Two electrons in BH₂⁵⁺, with neighbouring nuclei 0.8 bohr apart

Nuclei of charges 5, 1 and 1 are fixed at the corners of an equilateral triangle of side 0.8 bohr. In atomic units and in the continuum, an electron has h = −∇²/2 − Σ Zₖ/rₖ. Bound the lowest level E of H = h₁ + h₂ + 1/r₁₂.

Final and intermediate bounds are rounded outwards (lower ones down, upper ones up). Gaps come from the printed bounds.

1. The united atom. Sharing the kinetic energy and the repulsion as 5/7, 1/7, 1/7 makes H an average of ions of charge 7. Their bare ground state has ⟨r₁₂⟩ = 5/16, so Bazley's projection gives E ≥ −49 + min(16/5, 147/8) = −45.8.

2. The two lowest levels e₁ and e₂ of h. With K = (κ² − ∇²)/2, each 1/rₖ is K/κ on e^(−κrₖ) and at most K/(2κ) on its K-orthogonal complement (Coulomb Sturmians). In K's inner product their normalized overlap is S = (1 + κd)e^(−κd) at distance d. So h's nth level is at least −κ²/2 if Σ Zₖ + λₙ ≤ 2κ, where λₙ is the nth largest eigenvalue of SₖₗZₗ.
At κ = 6.01, S is at most 0.0475 (d = 0.8), and λ₁ is at most the largest row sum with the weights 1, 0.06, 0.06:
nucleus 1: 5 + 0.12·0.0475 ≤ 5.006
nuclei 2 and 3: 1 + (5.06·0.0475)/0.06 ≤ 5.006
As 7 + 5.006 ≤ 2·6.01, e₁ ≥ −6.01²/2 ≥ −18.07.
At κ = 4.09, S, rounded up by less than 0.001, is 0.163, and by interlacing λ₂ is at most the largest absolute row sum after removing nucleus 1:
nuclei 2 and 3: 1 + 0.163 = 1.163
As 7 + 1.163 ≤ 2·4.09, e₂ ≥ −8.37. Without repulsion, E ≥ −2·18.07 = −36.14.

3. Projecting on the unknown orbital. With Δ = e₂ − e₁, the dipole sum rule limits each coordinate's variance in h's ground state to 1/(2Δ), so ⟨r₁₂⟩ ≤ √(3/Δ) for two electrons in it. Bazley's bound 2e₁ + min(√(Δ/3), Δ) rises with both levels, so their lower bounds may stand in.
E ≥ −2·18.07 + min(√(9.7/3), 9.7) ≥ −34.35.

4. A trial state. Put both electrons in e^(−s) at nucleus 1, with s = 4.7r. Its kinetic energy is (1/2)·4.7², its self-repulsion is (5/8)·4.7, and its potential is 4.7·v(s), with v = 1/s − (1/s + 1)e^(−2s).
Charge 5 at the centre: v = 1.
Charge 2 at distance 0.8: s = 3.76 and v ≥ 0.26527.
So E ≤ 4.7² − 9.4·(5 + 2·0.26527) + (5/8)·4.7 ≤ −26.95.

Result: −34.35 ≤ E ≤ −26.95. Relative to the trial state's total binding, 26.95, the gaps are 69.9% (united atom), 34.1% (no repulsion) and 27.5% (sum rule). A Gaussian basis gives e₁ ≈ −15.02 and e₂ ≈ −6.26 (uncertified), with which step 3 would give −28.33. Every triplet lies above −18.07 − 8.37 = −26.44, so at least 0.51 above E.

Second case. Nuclei of charges 5, 1 and 1 are fixed at the corners of an equilateral triangle of side 1.4 bohr.

1. The united atom. As in the last case.

2. The two lowest levels e₁ and e₂ of h.
At κ = 6.01, S is at most 0.0021 (d = 1.4), and λ₁ is at most the largest row sum with the weights 1, 0.01, 0.01:
nucleus 1: 5 + 0.02·0.0021 ≤ 5.001
nuclei 2 and 3: 1 + (5.01·0.0021)/0.01 ≤ 2.053
As 7 + 5.001 ≤ 2·6.01, e₁ ≥ −6.01²/2 ≥ −18.07.
At κ = 4.02, S, rounded up by less than 0.001, is 0.024, and by interlacing λ₂ is at most the largest absolute row sum after removing nucleus 1:
nuclei 2 and 3: 1 + 0.024 = 1.024
As 7 + 1.024 ≤ 2·4.02, e₂ ≥ −8.09. Without repulsion, E ≥ −2·18.07 = −36.14.

3. Projecting on the unknown orbital.
E ≥ −2·18.07 + min(√(9.98/3), 9.98) ≥ −34.32.

4. A trial state. Put both electrons in e^(−s) at nucleus 1, with s = 4.7r. Its kinetic energy is (1/2)·4.7², its self-repulsion is (5/8)·4.7, and its potential is 4.7·v(s), with v = 1/s − (1/s + 1)e^(−2s).
Charge 5 at the centre: v = 1.
Charge 2 at distance 1.4: s = 6.58 and v ≥ 0.15197.
So E ≤ 4.7² − 9.4·(5 + 2·0.15197) + (5/8)·4.7 ≤ −24.82.

Result: −34.32 ≤ E ≤ −24.82. Relative to the trial state's total binding, 24.82, the gaps are 84.5% (united atom), 45.6% (no repulsion) and 38.3% (sum rule). A Gaussian basis gives e₁ ≈ −13.93 and e₂ ≈ −5.20 (uncertified), with which step 3 would give −26.15.

Third case. Nuclei of charges 5, 1 and 1 are fixed at the corners of an equilateral triangle of side 2 bohr.

1. The united atom. As in the last case.

2. The two lowest levels e₁ and e₂ of h.
At κ = 6.01, S is at most 0.0001 (d = 2), and λ₁ is at most the largest row sum with the weights 1, 0.01, 0.01:
nucleus 1: 5 + 0.02·0.0001 ≤ 5.001
nuclei 2 and 3: 1 + (5.01·0.0001)/0.01 ≤ 1.051
As 7 + 5.001 ≤ 2·6.01, e₁ ≥ −6.01²/2 ≥ −18.07.
At κ = 4.01, S, rounded up by less than 0.001, is 0.003, and by interlacing λ₂ is at most the largest absolute row sum after removing nucleus 1:
nuclei 2 and 3: 1 + 0.003 = 1.003
As 7 + 1.003 ≤ 2·4.01, e₂ ≥ −8.05. Without repulsion, E ≥ −2·18.07 = −36.14.

3. Projecting on the unknown orbital.
E ≥ −2·18.07 + min(√(10.02/3), 10.02) ≥ −34.32.

4. A trial state. Put both electrons in e^(−s) at nucleus 1, with s = 4.7r. Its kinetic energy is (1/2)·4.7², its self-repulsion is (5/8)·4.7, and its potential is 4.7·v(s), with v = 1/s − (1/s + 1)e^(−2s).
Charge 5 at the centre: v = 1.
Charge 2 at distance 2: s = 9.4 and v ≥ 0.10638.
So E ≤ 4.7² − 9.4·(5 + 2·0.10638) + (5/8)·4.7 ≤ −23.97.

Result: −34.32 ≤ E ≤ −23.97. Relative to the trial state's total binding, 23.97, the gaps are 91.1% (united atom), 50.8% (no repulsion) and 43.2% (sum rule). A Gaussian basis gives e₁ ≈ −13.50 and e₂ ≈ −4.48 (uncertified), with which step 3 would give −25.27.